The ⁴K terms of g⁵ with Coulomb repulsion on a sphere: a test of Hund's first rule by pair counting

Five electrons occupy the 18 states of one l = 4 shell, without spin–orbit coupling. With n_λ the number of pairs of orbital angular momentum λ,
H = 100 n₀ + 17 n₁ + 20 n₂ − 7 n₃ − n₄ − 17 n₅ − 6 n₆ − 18 n₇ + 20 n₈,
scaled and rounded from Coulomb repulsion on a sphere's surface, less its monopole part. Bound E, the lowest of the eight ⁴K terms, and compare it with the term that Hund's rules pick.

Bounds are rounded outwards (lower ones down, upper ones up), and the distance to Hund's term up. Gaps and percentages come from the printed numbers.

Hund's term ⁶N occurs once and contains the determinant with m = 4, 3, 2, 1, 0 up. That has n₁ = 1/3, n₃ = 127/99, n₅ ≈ 2.91 and n₇ ≈ 5.48, so, from the unrounded numbers, E(⁶N) ≈ −151.32.

Minimizing ⟨H⟩ over mean n_λ ≥ 0, under conditions that every state obeys, bounds E from below. Of the 10 pairs, spin 3/2 makes Y = n₁ + n₃ + n₅ + n₇ = S(S + 1)/2 + 3·5·3/8 = 15/2 triplets. L = 7 fixes X = 2 n₁ + 6 n₂ + 12 n₃ + 20 n₄ + 30 n₅ + 42 n₆ + 56 n₇ + 72 n₈ at 56 + 5·3·20 = 356. So E ≥ −143.5, at n₅ = 13/2, n₆ = 5/2 and n₇ = 1. The squares of the charge and spin multipoles of rank k ≤ 8 can't be negative: G_k = 5 + 2 Σ R_k n_λ ≥ 0 and G′_k = 15 + 2 (Σ_(λ odd) − 3 Σ_(λ even)) R_k n_λ ≥ 0, with the 6j symbol R_k = 9(−1)^λ{4 4 λ; 4 4 k}. With v particles unpaired (the seniority), the quasi-spin Casimir gives n₀ = (5 − v)(15 − v)/36. The levels divide into 1 with v = 3 and 7 with v = 5, so n₀ ≤ 2/3.

Each step imposes the violated condition that raises the bound most. Bounds come from the unrounded minima.
1. G₂ = 5 + (1540 n₀ + 1309 n₁ + 883 n₂ + 334 n₃ − 230 n₄ − 665 n₅ − 791 n₆ − 392 n₇ + 784 n₈)/770 is −3.69 there. Imposing G₂ ≥ 0 gives E ≥ −126.4, at n₃ ≈ 0.726, n₄ = 5/2, n₅ ≈ 3.16 and n₇ ≈ 3.62.
Now all 16 hold. The linear program's multipliers give a certificate, in which no term after the first is negative in this sector. Using Σ n_λ = 10,
H = −44353/351 + (3304/39) n₀ + (197/13) n₁ + (413/39) n₂ + (80/39) n₆ + (58/3) n₈ + (4235/702) G₂ − (148/13) (Y − 15/2) − (113/936) (X − 356) ≥ −44353/351.

The best ⁴K vector in 35 determinants, with n_λ ≈ 0.01, 0.47, 0.13, 1.68, 0.64, 2.17, 1.51, 3.17, 0.21, gives E ≤ −99.6. Its excess of 26.8 over −126.4 comes from the certificate's terms (multiplier times value in the unrounded state), led by (4235/702)·1.69 for G₂ (38%), (197/13)·0.474 for n₁ (27%), (58/3)·0.212 for n₈ (15%), (80/39)·1.51 for n₆ (12%) and (413/39)·0.134 for n₂ (5%). The linear program (1 ms) leaves a gap of 52% of 51.8, that vector's distance to ⁶N. For O cubic in the fermion operators, O†O + OO† ≥ 0 has no three-body part. These T1 and T2 conditions (0.1 s) raise the bound to −117.9 (gap 35%).
So 33.4 ≤ E − E(⁶N) ≤ 51.8, with the lower bound from the run with T1 and T2, whose own certificate isn't printed. The ⁴K terms obey Hund's first rule, as the sum rules already show.

Lower and upper bounds on the lowest term of each of these types, measured from ⁶N:
term | how many | linear program | + T1, T2 | at most
⁴F | 8 | 30.2 | 39.3 | 51.3
⁴G | 9 | 29.2 | 38.2 | 50.6
⁴H | 9 | 28.0 | 36.9 | 48.6
⁴I | 9 | 26.6 | 35.3 | 48.4
⁴K | 8 | 24.9 | 33.4 | 51.8
⁴L | 7 | 23.0 | 31.3 | 44.2
⁴M | 6 | 20.8 | 29.5 | 43.5
⁴N | 4 | 18.4 | 29.4 | 50.6
⁴O | 3 | 16.2 | 30.6 | 38.8